Magnetization curves of an Ising model on the close-packed bilayer, with J₁, J₁′, J₂ and J₃′

The infinite close-packed bilayer consists of the integer points (x, y, z) with z = 0 or 1 and x − y ≡ z mod 3, with metric R² = x² + xy + y² + 2z². Each site has a spin σ = ±1, and H = Σ J σᵢσⱼ, counting each pair once, with couplings labelled by symmetry class.

class | R² | example | pairs per site
1 | 3 | (0,0,0) to (1,1,0), Δz = 0 | 3
1′ | 3 | (0,0,0) to (1,0,1), Δz = ±1 | 3/2
2 | 6 | (0,0,0) to (0,2,1) | 3/2
3′ | 9 | (0,0,0) to (2,1,1), Δz = ±1 | 3

Bound the least energy per site E₀ at each magnetization M from 0 to 1, for (J₁, J₁′, J₂, J₃′) = (20, −3, 5, −5), (4, 3, 4, 1) and (12, 10, 3, 4).

With spatial averages M = ⟨σ⟩ and C = ⟨σᵢσⱼ⟩, the energy per site is E = 3J₁C₁ + (3/2)J₁′C₁′ + (3/2)J₂C₂ + 3J₃′C₃′. An inequality that holds in every state of a small cluster can be averaged over all the cluster's symmetry images. That makes it a linear constraint on these moments in any configuration, periodic or not. Below, a, b, c, … are the values on a cluster's sites, in order, and brackets give the classes of their pairs. Coexisting domains of two structures attain the chord between their points (M, E). Kanamori's method proves a chord to be E₀ by writing E minus the chord as a sum of nonnegative terms.

For (20, −3, 5, −5), E = 60C₁ − (9/2)C₁′ + (15/2)C₂ − 15C₃′. A search of periodic cells suggests these structures, with moments (M, C₁, C₁′, C₂, C₃′):
I: σ = −1 only where x + y + z ≡ 0 mod 2 (4-site cell); (0, −1/3, 1/3, −1, 1/3); E = −34
II: σ = −1 only where y ≡ 0 mod 3 (6-site cell); (1/3, −1/3, 1/9, 1/9, 1/9); E = −64/3
III: σ = −1 only at (0,0,0), (1,0,1), with periods (2,2,0), (−2,4,0) (8-site cell); (1/2, 0, 1/3, 0, 1/3); E = −13/2
IV: σ = −1 only where 4x − y ≡ 0, 7 mod 18 (12-site cell); (2/3, 1/3, 1/3, 1/3, 2/3); E = 11
V: σ = +1 everywhere; (1, 1, 1, 1, 1); E = 48

On the equilateral triangle a (0,0,0), b (1,1,0), c (−1,2,0) [all pairs in class 1], ⟨(a+b+c)²⟩ = 3 + 6C₁ ≥ 1, as the sum is odd, so L₁ = 1 + 3C₁ ≥ 0.
On the regular tetrahedron a (2,−1,0), b (0,0,0), c (1,1,0), d (1,0,1) [ab, ac, bc in class 1; ad, bd, cd in 1′], ⟨(a+b+c−d−1)²⟩ = 5 − 4M + 6C₁ − 6C₁′ ≥ 1, so L₂ = 2 − 2M + 3C₁ − 3C₁′ ≥ 0.
On the tetrahedron a (0,0,0), b (1,1,0), c (−1,2,0), d (0,−1,1) [ab, ac, bc in 1; ad in 1′; bd, cd in 3′], ⟨(a+b+c−d−1)²⟩ = 5 − 4M + 6C₁ − 2C₁′ − 4C₃′ ≥ 1, so L₃ = 2 − 2M + 3C₁ − C₁′ − 2C₃′ ≥ 0.
On the regular octahedron a (0,0,0), b (1,1,0), c (−1,2,0), d (1,0,1), e (−1,1,1), f (0,2,1) [ab, ac, bc, de, df, ef in 1; ad, ae, bd, bf, ce, cf in 1′; af, be, cd in 2], ⟨(a+b+c+d+e+f−1)²⟩ = 7 − 12M + 12C₁ + 12C₁′ + 6C₂ ≥ 1, so L₄ = 1 − 2M + 2C₁ + 2C₁′ + C₂ ≥ 0.
Chord I–II is exact, as E − (38M − 34) = (7/2)L₁ + 4L₂ + (15/2)L₃ + (15/2)L₄ ≥ 0.
On (0,0,0), (1,1,0) [in class 1], L₅ = ⟨(1−a)(1−b)⟩ = 1 − 2M + C₁ ≥ 0.
On the sites of L₄, ⟨(a+b+c+d+e+f−3)²⟩ = 15 − 36M + 12C₁ + 12C₁′ + 6C₂ ≥ 1, so L₆ = 7 − 18M + 6C₁ + 6C₁′ + 3C₂ ≥ 0.
Chord II–III is exact, as E − (89M − 51) = 4L₂ + (15/2)L₃ + (21/2)L₅ + (5/2)L₆ ≥ 0.
On (0,0,0), (0,2,1) [in class 2], L₇ = ⟨(1−a)(1−b)⟩ = 1 − 2M + C₂ ≥ 0.
Chord III–IV is exact, as E − (105M − 59) = (15/2)L₃ + (69/2)L₅ + (1/2)L₆ + 6L₇ ≥ 0.
On (0,0,0), (1,0,1) [in class 1′], L₈ = ⟨(1−a)(1−b)⟩ = 1 − 2M + C₁′ ≥ 0.
Chord IV–V is exact, as E − (111M − 63) = (15/2)L₃ + (75/2)L₅ + (15/2)L₇ + 3L₈ ≥ 0.

So in a field, with energy E − hM, M = 0 for 0 < h < 38, M = 1/3 for 38 < h < 89, M = 1/2 for 89 < h < 105, M = 2/3 for 105 < h < 111 and M = 1 for h > 111. A linear program at fixed M also bounds E₀, starting from the range that the one-site moment leaves each term alone (Fréchet's inequalities). The table gives its bound at the M of I, II, III and IV as larger clusters are admitted, and the worst gap there, relative to the 34 by which I beats a random arrangement with the same M, which has E = 0.

M | 0 | 1/3 | 1/2 | 2/3 | gap
each term alone (Fréchet) | −87 | −42 | −39/2 | 3 | 156%
plus L on ≤ 3 sites | −47 | −42 | −39/2 | 3 | 61%
plus L on ≤ 4 sites | −38 | −26 | −15/2 | 11 | 14%
plus L on ≤ 6 sites | −34 | −64/3 | −13/2 | 11 | 0

For (4, 3, 4, 1), E = 12C₁ + (9/2)C₁′ + 6C₂ + 3C₃′. The candidates are:
I: M = 0, E = −15/2
VI: σ = −1 only where x + y + 4z ≡ 0, 2, 5 mod 8 (16-site cell); (1/4, −1/3, 1/6, −1/6, 0); E = −17/4
II: M = 1/3, E = −5/2
VII: σ = −1 only where x + y + 4z ≡ 0, 3 mod 8 (16-site cell); (1/2, 0, 1/3, 0, 1/6); E = 2
VIII: σ = −1 only where 3x + z ≡ 1 mod 9 (6-site cell); (2/3, 1/3, 1/3, 1/3, 1/3); E = 17/2
V: M = 1, E = 51/2

On the rectangle a (2,−1,0), b (0,0,0), c (2,1,1), d (0,2,1) [ab, cd in 1; ac, bd in 2; ad, bc in 3′], ⟨(a+b+c+d−1)²⟩ = 5 − 8M + 4C₁ + 4C₂ + 4C₃′ ≥ 1, so L₉ = 1 − 2M + C₁ + C₂ + C₃′ ≥ 0.
Chord I–VI is exact, as E − (13M − 15/2) = (1/2)L₁ + (1/2)L₂ + 3L₄ + 3L₉ ≥ 0.
On a (2,−1,0), b (0,0,0), c (3,0,0), d (1,1,0), e (2,2,0), f (1,0,1), g (2,1,1), k (0,2,1), add these lines, whose means follow the arrows:
  −(b + d + e + f + g + k) − 2(a + c) → −10M
  ab + ac + ad + bd + cd + ce + de + fg + fk + gk → 10C₁
  −(bf + df + dg + dk + eg) → −5C₁′
  ag + cf → 2C₂
Over 2⁸ states the least sum is −7, so L₁₀ = 7 − 10M + 10C₁ − 5C₁′ + 2C₂ ≥ 0.
On the sites of L₁₀, add:
  −2(b + e) − 3(a + c + d + f + g + k) → −22M
  ab + ac + ad + bd + cd + ce + de + fg + fk + gk → 10C₁
  af + cg + df + dg + dk → 5C₁′
  2(ag + cf) + bk + ek → 6C₂
  ak + bg + ck + ef → 4C₃′
Over 2⁸ states the least sum is −9, so L₁₁ = 9 − 22M + 10C₁ + 5C₁′ + 6C₂ + 4C₃′ ≥ 0.
Chord VI–II is exact, as E − (21M − 19/2) = L₄ + (1/4)L₁₀ + (3/4)L₁₁ ≥ 0.
On a (2,−1,0), b (0,0,0), c (1,1,0), d (−1,2,0), e (0,3,0), f (1,0,1), g (−1,1,1), k (2,1,1), l (0,2,1), add:
  −(a + e + k) − 2(c + f + l) − 3(b + d + g) → −18M
  ab + ac + bc + bd + cd + ce + de + fg + fk + fl + gl + kl → 12C₁
  bg + dg − (af + cf + ck + cl + el) → −3C₁′
  bl + cg + df → 3C₂
Over 2⁹ states the least sum is −10, so L₁₂ = 10 − 18M + 12C₁ − 3C₁′ + 3C₂ ≥ 0.
On the sites of L₁₂, add:
  −2(a + e) − 3(g + k) − 4(b + c + d + f + l) → −30M
  ab + ac + bc + bd + cd + ce + de + fg + fk + fl + gl + kl → 12C₁
  bf + bg + cf + ck + cl + dg + dl → 7C₁′
  2(bl + df) + ak + cg + ek → 7C₂
  al + bk + dk + ef → 4C₃′
Over 2⁹ states the least sum is −12, so L₁₃ = 12 − 30M + 12C₁ + 7C₁′ + 7C₂ + 4C₃′ ≥ 0.
Chord II–VII is exact, as E − (27M − 23/2) = (1/4)L₁₂ + (3/4)L₁₃ ≥ 0.
On a (0,0,0), b (1,1,0), c (−1,2,0), d (0,3,0), e (1,0,1), f (−1,1,1), g (2,1,1), k (0,2,1), add:
  −2(a + f) − 4(b + c + d + e + g + k) → −28M
  ac + bc + bd + cd + ef + eg + ek + gk → 8C₁
  be + bg + bk + ck + dk − af → 4C₁′
  ak + bf + ce + dg → 4C₂
  ag + cg + de + df → 4C₃′
Over 2⁸ states the least sum is −12, so L₁₄ = 3 − 7M + 2C₁ + C₁′ + C₂ + C₃′ ≥ 0.
Chord VII–VIII is exact, as E − (39M − 35/2) = (9/2)L₅ + (1/4)L₆ + (9/4)L₇ + 3L₁₄ ≥ 0.
On (0,0,0), (2,1,1) [in class 3′], L₁₅ = ⟨(1−a)(1−b)⟩ = 1 − 2M + C₃′ ≥ 0.
Chord VIII–V is exact, as E − (51M − 51/2) = 12L₅ + 6L₇ + (9/2)L₈ + 3L₁₅ ≥ 0.
So M = 0 for 0 < h < 13, M = 1/4 for 13 < h < 21, M = 1/3 for 21 < h < 27, M = 1/2 for 27 < h < 39, M = 2/3 for 39 < h < 51 and M = 1 for h > 51. At M = 0 the linear program's bound, with Fréchet's inequalities always kept, drops from −15/2 to −49/6 without L₁, −10 without L₄ and −19/2 without L₉. No other single L matters there.

For (12, 10, 3, 4), E = 36C₁ + 15C₁′ + (9/2)C₂ + 12C₃′. The candidates are:
IX: σ = −1 only where x + y ≡ 0 mod 2 (4-site cell); (0, −1/3, −1/3, 1, −1/3); E = −33/2
II: M = 1/3, E = −17/2
X: σ = −1 only at (0,0,0), (0,2,1), with periods (2,2,0), (−2,4,0) (8-site cell); (1/2, 0, 0, 1, 0); E = 9/2
VIII: M = 2/3, E = 45/2
V: M = 1, E = 135/2

On the sites of L₃, ⟨(a+b+c+d−1)²⟩ = 5 − 8M + 6C₁ + 2C₁′ + 4C₃′ ≥ 1, so L₁₆ = 2 − 4M + 3C₁ + C₁′ + 2C₃′ ≥ 0.
On a (2,−1,0), b (0,0,0), c (−2,1,0), d (1,1,0), e (−1,2,0), f (0,3,0), g (1,0,1), k (−1,1,1), l (0,2,1), add:
  −(a + b + c + d + e + f) − 2(g + k + l) → −12M
  2(gk + gl + kl) + ab + ad + bc + bd + be + ce + de + df + ef → 15C₁
  ag + bg + bk + ck + dg + dl + ek + el + fl → 9C₁′
  bl + dk + eg → 3C₂
  ak + al + cg + cl + fg + fk → 6C₃′
Over 2⁹ states the least sum is −7, so L₁₇ = 7 − 12M + 15C₁ + 9C₁′ + 3C₂ + 6C₃′ ≥ 0.
Chord IX–II is exact, as E − (24M − 33/2) = 3L₁ + (3/2)L₁₆ + (3/2)L₁₇ ≥ 0.
On a (0,0,0), b (1,1,0), c (−1,2,0), d (1,0,1), e (2,1,1), f (0,2,1) [ab, ac, bc, de, df, ef in 1; ad, bd, be, bf, cf in 1′; af, cd in 2; ae, ce in 3′], ⟨(a+b+c+d+e+f−3)²⟩ = 15 − 36M + 12C₁ + 10C₁′ + 4C₂ + 4C₃′ ≥ 1, so L₁₈ = 7 − 18M + 6C₁ + 5C₁′ + 2C₂ + 2C₃′ ≥ 0.
Chord II–X is exact, as E − (78M − 69/2) = (45/4)L₅ + (15/4)L₁₆ + (9/4)L₁₈ ≥ 0.
Chord X–VIII is exact, as E − (108M − 99/2) = (45/2)L₅ + (15/4)L₈ + (15/2)L₁₅ + (9/4)L₁₈ ≥ 0.
Chord VIII–V is exact, as E − (135M − 135/2) = 36L₅ + (9/2)L₇ + 15L₈ + 12L₁₅ ≥ 0.
So M = 0 for 0 < h < 24, M = 1/3 for 24 < h < 78, M = 1/2 for 78 < h < 108, M = 2/3 for 108 < h < 135 and M = 1 for h > 135. At M = 0 the linear program's bound drops from −33/2 to −39/2 without L₁, −107/6 without L₁₆ and −39/2 without L₁₇. No other single L matters there.

The searches whose results were kept took 1 s.